Delsarte–Yudin bounds for 52 quaternionic lines on ℍP³ with the Gaussian core exp(−4r²)

N = 52 lines in quaternionic 4-space act as classical particles. Unit vectors x and y have the distance r = √(1 − |⟨x,y⟩|²). The energy E sums exp(−4r²) over all 1326 pairs, and E₀ is its minimum.

Bounds are rounded outwards (lower ones down, upper ones up). Gaps come from the printed bounds.

With t = |⟨x,y⟩|², a pair has f(t) = exp(4t − 4). The zonal polynomials of ℍP³ are P₁ = (4t − 1)/3, P₂ = (15t² − 9t + 1)/7, P₃ = (55t³ − 55t² + 15t − 1)/14, P₄ = (1001t⁴ − 1430t³ + 660t² − 110t + 5)/126, … By the addition theorem, each structure factor S_k = 1 + (1/26) Σ_pairs P_k(t) is a sum of squares. For h = Σ c_k P_k,
E = 1352 c₀ − 26 h(1) + Σ_pairs (f − h) + 26 Σ_(k≥1) c_k S_k,
so E₀ ≥ 1352 c₀ − 26 h(1) if h ≤ f and c₁, c₂, … ≥ 0.

Where should h touch f? The uniform moments are ⟨t^j⟩ = 1/4, 1/12, 1/30, … If S₁ to S_m vanished, a particle's 51 partners would have Σ t^j = 52⟨t^j⟩ − 1 = 12, 10/3, 11/15, … up to j = m. Rule m, the Gauss or Radau quadrature for these sums, puts w partners at each root t of a polynomial. As f's derivatives are nonnegative, its Hermite interpolant there is an h ≤ f. Each has c_k ≥ 0, and proves E₀ ≥ 26 Σ w f. The last column is the rule's own 1 + Σ w P_(m+1)(t), which no real configuration can make negative. All entries are calculated from the unrounded t and w.
m | polynomial | t (w) | f(t) | lower bound | S_(m+1)
1 | 17t − 4 | 4/17 (51) | 0.04694 | 62.24 | −1.1
2 | t(18t − 5) | 0 (7.8), 5/18 (43.2) | 0.01832, 0.05564 | 66.207 | 0.76
At m = 3, 90t² + 9t − 8 has a root outside (0, 1). Rule 2 has S₄ = 1.5, S₅ = 0.66, S₆ = 1.1, S₇ = 0.96, S₈ = 1.0, and nothing negative up to k = 14, so by duality those degrees add nothing.

For an explicit h of degree 2, round the nodes to 0, 0.28, 0.28 (doubled where h is tangent). Calculated unrounded and shown to 6 decimals, f's divided differences are
order 0: 0.018316, 0.056135, 0.056135
order 1: 0.135068, 0.224539
order 2: 0.319538
h = 0.018316 + 0.135068t + 0.319538t(t − 0.28)
= 0.018316 + 0.045598t + 0.319538t²
= 0.056343 + 0.17799 P₁ + 0.149118 P₂.
Here f − h = t(t − 0.28)² f⁽³⁾(ξ)/6 ≥ 0, h(1) = 0.38345 and E₀ ≥ 66.20.

The best of 1000 numerical descents has, numerically, 52 inequivalent sites, with t from 0.0002 to 0.386. Its verified energy gives 66.207 ≤ E₀ ≤ 66.578. Random positions average 79.72, so the correlation energy (the amount that the upper bound saves) is 13.14. Relative to the correlation energy, the gap is 33% at degree 1 and 2.8% at 2.

Of the remaining gap of 0.371, Σ (f − h) supplies 90.4% (all shares are uncertified, and from unrounded values). Here the trial's pairs are assigned to the relaxed optimum's nearest shell in t:
r | partners, relaxed | partners, trial | share of gap
0.850 | 43.2 | 42.35 | 57.6%
1.000 | 7.80 | 8.65 | 32.8%
The S_k supply 9.6%. Forbidding P_k at degree 2 adds the last column to the relative gap. A 0 means zero within the solvers' tolerance.
k | c_k | relaxed S_k | trial S_k | share of gap | loss
1 | 0.177 | 0 | 0.00021 | 0.3% | 319%
2 | 0.148 | 0 | 0.0090 | 9.3% | 30%

No slack term can exceed the gap, so a ground state has every r ≥ 0.29 (by interval bounds on the last f − h; the trial's least is 0.783) and S₁ ≤ 0.371/(26c₁) ≤ 0.081.